Bottom of the lowest band, from local energies, in a body-centred cubic lattice with space group I4₁32

A particle in the infinite continuum has H = −∇² + V, where

V = −0.2 C₁ − 0.6 C₂
C₁ = sin(x + y) + sin(x − y) + cyclic
C₂ = sin 2x sin 2y sin 2z

Lengths are in units of a/2π and energies of (2πħ/a)²/2m, for a cube of side a. Reciprocal vectors G = (h, j, l) have integer entries with h + j + l even, and |G|² = h² + j² + l². Bound the least energy E₀, which is measured from V's mean. “+ cyclic” adds the two images, under x → y → z → x, of all the terms before it in its sum.

Bounds are rounded outwards (lower ones down, upper ones up). Percentages come from the printed numbers.

Term by term V ≥ −(0.2×6 + 0.6×1) = −1.8, and subdividing the cell proves V ≥ v = −1.21. To improve on E₀ ≥ −1.21, write H = (∇ + ∇S)†·(∇ + ∇S) + ε, with S real and periodic. Here ε = V + ∇²S − |∇S|² is the local energy of exp(−S). The first term is nonnegative and annihilates exp(−S), so min ε ≤ E₀ ≤ max ε (Barta).

Build S from C₁ and C₂. Each symmetrized wave C below has −∇²C = tC, so its coefficient in ∇Cᵢ·∇Cⱼ is that in CᵢCⱼ times (tᵢ + tⱼ − t)/2.

wave | t | size at most
C₁ | 2 | 6
C₂ | 12 | 1
C₃ = sin 2x cos y sin z + cyclic | 6 | 3
C₄ = cos(2x + 2y) + cos(2x − 2y) + cyclic | 8 | 6
C₅ = sin 3x sin 2y cos z − cos 3x sin y sin 2z + cyclic | 14 | 6
C₆ = cos 4x + cos 4y + cos 4z | 16 | 3
C₇ = cos 3x sin 3y sin 2z + cyclic | 22 | 3
C₈ = cos(4x + 4y) + cos(4x − 4y) + cyclic | 32 | 6
C₉ = cos 4x cos 4y cos 4z | 48 | 1

C₁² = 3 + 4 C₃ − (1/2) C₄, so |∇C₁|² = 6 − 4 C₃ + C₄
C₁C₂ = (1/2) C₃ + (1/2) C₅ − (1/2) C₇, so ∇C₁·∇C₂ = 2 C₃ + 2 C₇
C₂² = 1/8 − (1/8) C₆ + (1/16) C₈ − (1/8) C₉, so |∇C₂|² = 3/2 − (1/2) C₆ − (1/4) C₈ + (3/2) C₉

For S = s₁C₁ + s₂C₂, ε has mean −6 s₁² − 1.5 s₂², and its terms include C₁ times −0.2 − 2 s₁ and C₂ times −0.6 − 12 s₂.

The coefficients −0.1 and −0.05 would make ∇²S cancel V. Taking just that, S = −0.1 C₁ − 0.05 C₂ gives
ε = −0.06375 + 0.02 C₃ − 0.01 C₄ + 0.00125 C₆ − 0.02 C₇ + 0.000625 C₈ − 0.00375 C₉.
The waves add up to at most 0.19125 in size, so E₀ ≥ −0.2550.

Tuned for the true minimum, S = −0.097 C₁ − 0.052 C₂ gives
ε = −0.06051 − 0.006 C₁ + 0.024 C₂ + 0.01746 C₃ − 0.009409 C₄ + 0.001352 C₆ − 0.020176 C₇ + 0.000676 C₈ − 0.004056 C₉.
At (0, 0, 0), ε ≈ −0.1129, and subdivision proves −0.1178 ≤ ε ≤ 0.017 everywhere.

Since min ε is concave in S, it can be maximized numerically, and then proved by subdivision. The listed waves join S in order of their terms' sizes in the last ε above. The shortfall is measured from the upper end of −0.0628081 ≤ E₀ ≤ −0.0628080, which Ritz's method and a Schur complement give in 547 fully symmetric functions (the ground state is positive, so it has that symmetry).

waves in S | rounded coefficients of C₁, C₂ | E₀ ≥ | relative shortfall | time
C₁ and C₂ | −0.097, −0.052 | −0.1178 | 88% | 0.4 s
+ C₄, C₇ | −0.096, −0.049 | −0.0777 | 24% | 0.5 s
+ C₃, C₆, C₈ | −0.099, −0.050 | −0.0673 | 7.2% | 0.5 s
+ C₅, C₉ | −0.099, −0.050 | −0.0654 | 4.1% | 0.6 s
+ 9 more from the previous row's ε | −0.099, −0.050 | −0.0643 | 2.4% | 1.0 s

Second-order perturbation theory gives −0.2²×3/2 − 0.6²×(1/8)/12 ≈ −0.06375, which is provably too low, by about 1.5% of |E₀|.

Scale V by λ, and compare the first row's bound and relative shortfall with those of the Schur complement on the 6 functions of least t, which lowers λV among the rest to a floor proved afresh for each λ. Barta's bounds use the unrounded coefficients.

λ | E₀ at most | floor of λV | rounded coefficients in S | Barta | Schur
1 | −0.0628080 | −1.21 | −0.097, −0.052 | −0.1178 (88%) | −0.0628151 (0.011%)
4 | −0.8611 | −4.81 | −0.26, −0.20 | −1.382 (60%) | −0.8667 (0.65%)
16 | −7.83 | −19.3 | −0.45, −0.63 | −9.91 (27%) | −10.47 (34%)

Barta's bound is the higher only at λ = 16.